Three-index conditions on a few orbitals: OF at 1.6 Å, (9e, 6o)

The bond is stretched from 1.32 to 1.6 Å. H is the Coulomb Hamiltonian of 9 electrons in the 6 natural orbitals of a ²B₁ CASSCF/def2-SVP solution, with 4 inner orbitals (4 a₁) kept full. This finite model is defined by its integrals in double precision, and its lower bounds say nothing about the continuum.

Orbitals (C2v labels; main atomic weights):
1 (b₂): π; F 2p 79%, O 2p 21%
2 (b₂): π*; O 2p 79%, F 2p 21%
3 (b₁): F 2pπ
4 (a₁): σ; F 2p 57%, O 2p 43%
5 (b₁): O 2pπ
6 (a₁): σ*; O 2p 55%, F 2p 41%

The determinant Φ with occupations |222210⟩ and unpaired spins up lies at −173.9195 hartree. E is H's lowest doublet eigenvalue, in millihartree (mEh) from there, and −E will be called the correlation energy. On which orbitals must T1 and T2′ be imposed to mend the DQG lower bound?

Energy bounds are rounded outwards (lower ones down, upper ones up). The gaps and percentages that follow come from the printed numbers, and are rounded up where marked ≤.

⟨H⟩ is linear in the one- and two-electron density matrices (the moments), so its minimum under conditions that every state obeys is a lower bound, here certified in interval arithmetic. The minimizing moments are called the optimum. With annihilators a, occupations n = a†a and their total N, ⟨B†B⟩ ≥ 0 for any linear combination B of monomials aa (D), a†a† (Q) or a†a (G). For aaa (T1) or a†aa (T2), the three-electron terms cancel in ⟨B†B + BB†⟩ ≥ 0. T2′ is ⟨B†B + CC†⟩ ≥ 0, where C is of type a†aa and B adds single annihilators to it. With S_z = S = 1/2, the sum rules are ⟨X(N↑ − 5)⟩ = ⟨X(N↓ − 4)⟩ = ⟨XS₊⟩ = 0 for X = 1 or a†a.

Full CI (18 ²B₁ functions) gives a state Ψ with the leading weights |222210⟩ 0.884, |222012⟩ 0.084, |222111⟩ 0.014, |221121⟩ 0.012, |221022⟩ 0.0034, |202212⟩ 0.0017 and occupations 2.000, 1.996, 1.983, 1.800, 1.016, 0.206. Ψ proves E ≤ −102.0365 and is numerically exact, so a lower bound's gap to that is its own slack. DQG gives E ≥ −103.373 in 0.08 s, a gap of 1.3365 mEh, or 1.3% of the correlation energy.

Restricted to k orbitals, T1 and T2′ are matrices with one row for each operator, or C(2k,3) + 2k C(2k,2) + 2k rows. The DQG optimum, with (uncertified) occupations 1.991, 1.917, 1.980, 1.803, 1.098, 0.211, violates them by over 10⁻⁵ on 2 of the 15 pairs, 13 of the 20 triples and 15 of the 15 quadruples of orbitals. An eigenvalue is the least value of a condition's mean square over B with coefficients of norm 1. Each line below adds the conditions on one of the most violated sets to DQG, or on all sets of a size at once, as separate matrices.
orbitals | rows | lowest eigenvalue | E ≥ | DQG gap closed
{2,3} | 32 | −0.00018 | −103.372 | 0.1%
{3,5} | 32 | −0.00013 | −103.371 | 0.1%
{4,5,6} | 116 | −0.0039 | −103.153 | 16%
{2,4,6} | 116 | −0.0023 | −103.243 | 9.7%
{3,4,6} | 116 | −0.00083 | −103.363 | 0.7%
{2,4,5,6} | 288 | −0.0060 | −102.999 | 28%
{3,4,5,6} | 288 | −0.0050 | −103.045 | 25%
{1,4,5,6} | 288 | −0.0040 | −103.136 | 18%
{1,2,4,6} | 288 | −0.0028 | −103.148 | 17%
all pairs | 480 | – | −103.371 | 0.1%
all triples | 2320 | – | −103.144 | 17%
all quadruples | 4320 | – | −102.852 | 39%

Now grow the best of those quadruples, 2 [π*], 4 [σ], 5 [O 2pπ] and 6 [σ*], by adding each time the orbital that exposes the lowest eigenvalue. The DQG optimum violates T1 on the set. Take B₁ = a₄↓a₂↓a₂↑ and B₂ = a₆↓a₆↑a₄↓ (braces are anticommutators).
rounded mean of | Ψ | DQG
{B₁†, B₁} = n₂↑n₂↓n₄↓ + (1−n₂↑)(1−n₂↓)(1−n₄↓) = 1 − n₂↑ − n₂↓ − n₄↓ + n₂↑n₂↓ + n₂↑n₄↓ + n₂↓n₄↓ | 0.8951 | 0.8298
{B₂†, B₂} = n₄↓n₆↑n₆↓ + (1−n₄↓)(1−n₆↑)(1−n₆↓) | 0.0025 | 0.0012
{B₁†, B₂} = [n₄↓ + (1−n₄↓)]a†₂↑a†₂↓a₆↓a₆↑ = a†₂↑a†₂↓a₆↓a₆↑ | −0.0384 | −0.0512
In the last column the cross term's size exceeds the Cauchy–Schwarz limit √(0.8298×0.0012) = 0.0316. For B = B₁ + 11B₂, ⟨B†B + BB†⟩ = 0.8298 + 121×0.0012 − 22×0.0512 = −0.1514, against 0.3528 in Ψ.
The DQG optimum violates T2′ on the set. Take B₁ = a†₅↑a₆↓a₅↓ and B₂ = a†₆↑a₆↓a₄↓.
rounded mean of | Ψ | DQG
{B₁†, B₁} = (1−n₅↑)n₅↓n₆↓ + n₅↑(1−n₅↓)(1−n₆↓) = n₅↑ − n₅↑n₅↓ − n₅↑n₆↓ + n₅↓n₆↓ | 0.887 | 0.816
{B₂†, B₂} = n₄↓(1−n₆↑)n₆↓ + (1−n₄↓)n₆↑(1−n₆↓) | 0.010 | 0.005
{B₁†, B₂} = −[n₆↓ + (1−n₆↓)]a†₅↓a†₆↑a₅↑a₄↓ = −a†₅↓a†₆↑a₅↑a₄↓ | 0.092 | 0.081
In the last column the cross term's size exceeds the Cauchy–Schwarz limit √(0.816×0.005) = 0.064. For B = B₁ − 8B₂, ⟨B†B + BB†⟩ = 0.816 + 64×0.005 − 16×0.081 = −0.160, against 0.055 in Ψ. With 288 rows on {2,4,5,6} (0.2 s), E ≥ −102.999: 28% of the DQG gap is closed.

Adding orbital 1 or 3 would expose an eigenvalue of −0.0017 or −0.0016, so 1 [π] is next. The previous optimum violates T2′ on the enlarged set. Take B₁ = a†₆↑a₅↓a₁↓, B₂ = a†₅↑a₆↓a₂↓, B₃ = a†₅↑a₄↓a₂↓ and B₄ = a†₅↑a₆↓a₁↓, with {B₁†, B₂} = {B₁†, B₃} = 0.
rounded mean of | Ψ | optimum
{B₁†, B₁} = n₁↓n₅↓(1−n₆↑) + (1−n₁↓)(1−n₅↓)n₆↑ = n₆↑ + n₁↓n₅↓ − n₁↓n₆↑ − n₅↓n₆↑ | 0.00501 | 0.03444
{B₂†, B₂} = n₂↓(1−n₅↑)n₆↓ + (1−n₂↓)n₅↑(1−n₆↓) | 0.00013 | 0.02814
{B₃†, B₃} = n₂↓n₄↓(1−n₅↑) + (1−n₂↓)(1−n₄↓)n₅↑ | 0.00013 | 0.00264
{B₄†, B₄} = n₁↓(1−n₅↑)n₆↓ + (1−n₁↓)n₅↑(1−n₆↓) | 0.00013 | 0.00223
{B₁†, B₄} = −[n₁↓ + (1−n₁↓)]a†₅↑a†₅↓a₆↓a₆↑ = −a†₅↑a†₅↓a₆↓a₆↑ | 0.00025 | 0.00350
{B₂†, B₃} = [n₂↓(1−n₅↑) − (1−n₂↓)n₅↑]a†₆↓a₄↓ = (n₂↓ − n₅↑)a†₆↓a₄↓ | 0.00000 | 0.00102
{B₂†, B₄} = [(1−n₅↑)n₆↓ − n₅↑(1−n₆↓)]a†₂↓a₁↓ = −(n₅↑ − n₆↓)a†₂↓a₁↓ | 0.00000 | 0.00726
{B₃†, B₄} = [(1−n₅↑) + n₅↑]a†₂↓a†₄↓a₆↓a₁↓ = a†₂↓a†₄↓a₆↓a₁↓ | 0.00000 | 0.00126
For B = B₁ + 2B₂ + 2B₃ − 7B₄, the last column gives ⟨B†B + BB†⟩ = 0.03444 + 4×0.02814 + 4×0.00264 + 49×0.00223 − 14×0.00350 + 8×0.00102 − 28×0.00726 − 28×0.00126 = −0.01257, against 0.00892 in Ψ. With 580 rows on {1,2,4,5,6} (0.3 s), E ≥ −102.771: 45% of the DQG gap is closed.

Orbital 3 [F 2pπ] comes last. The previous optimum violates T1 on the enlarged set. Take B₁ = a₄↓a₄↑a₃↓, B₂ = a₆↓a₄↑a₃↓ and B₃ = a₆↓a₅↓a₄↑.
rounded mean of | Ψ | optimum
{B₁†, B₁} = n₃↓n₄↑n₄↓ + (1−n₃↓)(1−n₄↑)(1−n₄↓) = 1 − n₃↓ − n₄↑ − n₄↓ + n₃↓n₄↑ + n₃↓n₄↓ + n₄↑n₄↓ | 0.88867 | 0.88684
{B₂†, B₂} = n₃↓n₄↑n₆↓ + (1−n₃↓)(1−n₄↑)(1−n₆↓) | 0.01052 | 0.01167
{B₃†, B₃} = n₄↑n₅↓n₆↓ + (1−n₄↑)(1−n₅↓)(1−n₆↓) | 0.00819 | 0.00873
{B₁†, B₂} = [n₃↓n₄↑ − (1−n₃↓)(1−n₄↑)]a†₄↓a₆↓ = −(1 − n₃↓ − n₄↑)a†₄↓a₆↓ | −0.03218 | −0.03215
{B₁†, B₃} = −[n₄↑ + (1−n₄↑)]a†₃↓a†₄↓a₆↓a₅↓ = −a†₃↓a†₄↓a₆↓a₅↓ | −0.05927 | −0.06672
{B₂†, B₃} = −[n₄↑n₆↓ − (1−n₄↑)(1−n₆↓)]a†₃↓a₅↓ = (1 − n₄↑ − n₆↓)a†₃↓a₅↓ | 0.00811 | 0.00898
For B = B₁ − 10B₂ + 16B₃, the last column gives ⟨B†B + BB†⟩ = 0.88684 + 100×0.01167 + 256×0.00873 + 20×0.03215 − 32×0.06672 − 320×0.00898 = −0.07692, against 0.18907 in Ψ.
The previous optimum violates T2′ on the enlarged set. Take B₁ = a†₄↑a₆↓a₅↓, B₂ = a†₆↑a₆↓a₃↓ and B₃ = a†₄↑a₄↓a₃↓.
rounded mean of | Ψ | optimum
{B₁†, B₁} = (1−n₄↑)n₅↓n₆↓ + n₄↑(1−n₅↓)(1−n₆↓) = n₄↑ − n₄↑n₅↓ − n₄↑n₆↓ + n₅↓n₆↓ | 0.8869 | 0.8721
{B₂†, B₂} = n₃↓(1−n₆↑)n₆↓ + (1−n₃↓)n₆↑(1−n₆↓) | 0.0088 | 0.0096
{B₃†, B₃} = n₃↓(1−n₄↑)n₄↓ + (1−n₃↓)n₄↑(1−n₄↓) | 0.0078 | 0.0085
{B₁†, B₂} = −[n₆↓ + (1−n₆↓)]a†₅↓a†₆↑a₄↑a₃↓ = −a†₅↓a†₆↑a₄↑a₃↓ | −0.0821 | −0.0865
{B₁†, B₃} = [(1−n₄↑) + n₄↑]a†₅↓a†₆↓a₄↓a₃↓ = a†₅↓a†₆↓a₄↓a₃↓ | 0.0593 | 0.0667
{B₂†, B₃} = [n₃↓ + (1−n₃↓)]a†₄↑a†₆↓a₆↑a₄↓ = a†₄↑a†₆↓a₆↑a₄↓ | −0.0034 | −0.0037
For B = B₁ + 6B₂ − 4B₃, the last column gives ⟨B†B + BB†⟩ = 0.8721 + 36×0.0096 + 16×0.0085 − 12×0.0865 − 8×0.0667 + 48×0.0037 = −0.0403, against 0.0321 in Ψ. With 1,024 rows on {1,2,3,4,5,6} (0.8 s), E ≥ −102.0366: 99.99% of the DQG gap is closed, and 0.0001 mEh (≤ 0.000099% of the correlation energy) is left.

Leaving one orbital out loses part of the full gain, from DQG to T1 and T2′ on all orbitals:
orbital | occupation in Ψ | E ≥ | share of the full gain lost
1 [π] | 2.000 | −102.747 | 53%
2 [π*] | 1.996 | −102.938 | 67%
3 [F 2pπ] | 1.983 | −102.771 | 55%
4 [σ] | 1.800 | −103.125 | 81%
5 [O 2pπ] | 1.016 | −102.873 | 63%
6 [σ*] | 0.206 | −103.207 | 88%